C–D stretches of methoxyacetylene, deuterated, with 2 quanta

In methoxyacetylene (SMILES C#COC), take 3 C–D bonds that share their C atom (with D in place of H), namely those of the CD₃ group, and no other motion. With Δrᵢ a bond's extension and Morse parameters a = (1.92, 1.95, 1.95) Å⁻¹, let xᵢ = aᵢΔrᵢ ∈ ℝ, pᵢ = −i∂/∂xᵢ and yᵢ = 1 − exp(−xᵢ). Masses, angles and B3LYP/def2-SVP force constants, rounded, give in cm⁻¹

H = 36p₁² + 37.2(p₂² + p₃²) − 3.59(p₁p₂ + p₁p₃) − 3.57p₂p₃ + 37400y₁² + 34800(y₂² + y₃²) + 270(y₁y₂ + y₁y₃) + 390y₂y₃.

With eigenvalues E₀ ≤ E₁ ≤ … counted by multiplicity, enclose the cluster E₄ to E₉, in which the bonds share 2 quanta. All claims are about this model, not about experiment.

Bounds, including derived ones and the highest Ritz value, are rounded outwards (lower ones down, upper ones up), and the fraction paid for each cross term is rounded up. Percentages come from the printed numbers.

Uncoupled, the Morse levels are 2320.690(v + ½) − 36(v + ½)² for bond 1 and 2275.575(v + ½) − 37.2(v + ½)² for bonds 2, 3. In products of those states the cluster's diagonal energies are 7834.5 for |200⟩; 7859.3 for |110⟩, |101⟩; 7737.2 for |020⟩, |002⟩; 7812.0 for |011⟩. Moving one quantum gives elements such as ⟨200|H|110⟩ = −68.4, ⟨110|H|101⟩ = −45.9, ⟨110|H|020⟩ = −68.3, ⟨110|H|011⟩ = −49.6 and ⟨020|H|011⟩ = −63.2; for harmonic bonds 1 and 2 with a single quantum it would be −1.795·31.40 + 135/31.40 = −52.1, where 31.40 is the geometric mean of √(37400/36) and √(34800/37.2). The eigenvalues of this block are the usual local-mode estimate, and are not bounds.

To count levels, pay for each cross term out of its two squares (2|ab| ≤ a² + b²). That leaves (0.9, 0.902, 0.902) of the pᵢ² terms and (0.992, 0.99, 0.99) of the yᵢ² terms, so H is at least a sum of Morse oscillators with levels 2192.775(v + ½) − 32.4(v + ½)² for bond 1 and 2150.364(v + ½) − 33.5544(v + ½)² for bonds 2, 3. It gives E₄ ≥ 7321.2, which is 286 too low. But it has just 10 states with at most 2 quanta, and the lowest of the others, |003⟩, proves E₁₀ ≥ 9270.3.

That is 1329 above the highest Ritz value in those 10 products, 7941.67, so Temple's inequality, with that Ritz vector's variance, gives E₉ ≥ 7927.83. For the other levels it would divide by spacings inside the cluster. Lehmann's method needs only the outer gap: if (H − λ)(H − 9270.3) is negative on a j-dimensional space, then E_(10−j) > λ. The table gives the distance between Lehmann's and Ritz's bounds before rounding, for three levels and for the widest in the cluster, which is also given relative to the cluster's spread of 330.

quanta in the basis | functions | E₀ | E₄ | E₉ | widest | widest/spread | time
≤ 2 | 10 | 0.12 | 26 | 14 | 26 | 7.9% | 40 ms
≤ 4 | 35 | 0.0010 | 2.9 | 1.1 | 2.9 | 0.88% | 70 ms
≤ 6 | 84 | 1.2×10⁻⁵ | 0.032 | 0.018 | 0.032 | 0.0097% | 100 ms
≤ 8 | 165 | 4.1×10⁻⁷ | 0.00059 | 0.00034 | 0.00059 | 0.00018% | 500 ms

The best enclosures are 3406.13482 ≤ E₀ ≤ 3406.13483 and the following. The last column is the Ritz state's weight on products with all quanta in one bond, uncertified.

level | enclosure | block's eigenvalue | which is | weight
E₄ | [7607.00052, 7607.00112] | 7615.92 | too high | 0.49
E₅ | [7707.91001, 7707.91048] | 7714.26 | too high | 0.88
E₆ | [7763.02958, 7763.03004] | 7769.66 | too high | 0.72
E₇ | [7864.77351, 7864.77391] | 7868.80 | too high | 0.38
E₈ | [7925.51372, 7925.51406] | 7929.61 | too high | 0.12
E₉ | [7937.44324, 7937.44359] | 7941.30 | too high | 0.41

The same calculation encloses the lower clusters. The lowest 3 levels of a cluster span [171.01, 171.02] with 1 quantum and [156.02, 156.03] with 2. So for these C–D bonds the span provably shrinks from 1 to 2 quanta.

Gaps and ratios use the printed bounds unless stated. Intermediate decimals and uncertified values are each rounded from full precision.